Delsarte–Yudin and Cohn–Woo three-point bounds for 17 axes on ℝP⁵ with the frame potential (1 − r²)³

N = 17 undirected axes in ℝ⁶ act as classical particles. Two at an angle θ have the distance r = sin θ. The energy E sums (1 − r²)³ over all 136 pairs, and E₀ is its minimum.

Bounds are rounded outwards (lower ones down, upper ones up). The percentages that pairs and triples leave or close come from the printed bounds.

With t = cos²θ, a pair has f(t) = t³. The zonal polynomials of ℝP⁵ are P₁ = (6t − 1)/5, P₂ = (80t² − 48t + 3)/35, P₃ = (112t³ − 120t² + 30t − 1)/21, P₄ = (2304t⁴ − 3584t³ + 1680t² − 240t + 5)/165, … By the addition theorem, each structure factor S_k = 1 + (2/17) Σ_pairs P_k(t) is a sum of squares. For h = Σ c_k P_k,
E = 144.5 c₀ − 8.5 h(1) + Σ_pairs (f − h) + 8.5 Σ_(k≥1) c_k S_k,
so E₀ ≥ 144.5 c₀ − 8.5 h(1) if h ≤ f and c₁, c₂, … ≥ 0.

Where should h touch f? The uniform moments are ⟨t^j⟩ = 1/6, 1/16, … If S₁ to S_m vanished, a particle's 16 partners would have Σ t^j = 17⟨t^j⟩ − 1 = 11/6, 1/16, … up to j = m. Rule m, the Gauss or Radau quadrature for these sums, puts w partners at each root t of a polynomial. As f's derivatives are nonnegative, its Hermite interpolant there is an h ≤ f. Each has c_k ≥ 0, and proves E₀ ≥ 8.5 Σ w f. The last column is the rule's own 1 + Σ w P_(m+1)(t), which no real configuration can make negative. All entries are calculated from the unrounded t and w.
m | polynomial | t (w) | f(t) | lower bound | S_(m+1)
1 | 96t − 11 | 0.115 (16) | 0.001504 | 0.2045 | 0.34
At m = 2 the rule needs w = −38 at t = 0. Rule 1 has S₃ = 1.8, S₄ = 0.47, S₅ = 1.2, S₆ = 1.0, S₇ = 0.85, and nothing negative up to k = 12, so by duality those degrees add nothing.

The tangent at t = 0.11 is, to 6 decimals,
h = 0.001331 + 0.0363(t − 0.11)
= −0.002662 + 0.0363t
= 0.003388 + 0.03025 P₁.
Here f − h = (t − 0.11)² f⁽²⁾(ξ)/2 ≥ 0, h(1) = 0.033638 and E₀ ≥ 0.203.

Rule 1 needs equiangular axes with Σ_z (x·z)(z·y) = (17/6) x·y. Among the 15 triangles on a pair, positive minus negative products of cosines would number (5/6)/√t = 2.4618, so 8.7309 would be positive, which isn't an integer. About one particle, each of its partners would see others at azimuthal cosines 0.253 (×8.731), −0.512 (×6.269), so (from the unrounded values) their structure factors on S⁴ would start 0, 0, 0.53, 0.25, 2.13, 1.64.

For three distinct particles x, y, z let u = x·y, v = x·z, p = y·z − uv and q = (1 − u²)(1 − v²). The zonal polynomials of the azimuths about x become Q₀ = 1, Q₁ = p, Q₂ = (5p² − q)/4, Q₃ = (7p³ − 3pq)/4, Q₄ = (21p⁴ − 14p²q + q²)/8, Q₅ = (33p⁵ − 30p³q + 5pq²)/8, … Averaged over triples, for i, j of the parity of k, M_k[i, j] = 15⟨u^i v^j Q_k⟩ + ⟨u^(i+j) (1 − u²)^k⟩ is positive semidefinite, by the same addition theorem, and the Gram determinant requires q ≥ p². A semidefinite program adds this up to total degree D, and interval arithmetic verifies its bound (D = 20 lost precision and is left out).
D | moments | nearest shells t (w) with w > 0.06, uncertified | lower bound | seconds
8 | 14 | 0.11 (16) | no gain | 0.2
12 | 33 | 0.11 (16) | no gain | 0.3
16 | 63 | 0.11 (16) | no gain | 1.7

The best of 1000 numerical descents has, numerically, 2 kinds of site (16 + 1). Its pairs lie at t = 0.102 (×80), 0.130 (×40), 0.149 (×16), where f = 0.001065, 0.002210, 0.003337 (at the unrounded t). Its verified energy gives 0.2045 ≤ E₀ ≤ 0.2270. Pairs alone leave 9.9% of the upper bound. Triples close 0% of that at D = 8, 0% at D = 12 and 0% at D = 16, leaving 9.9%.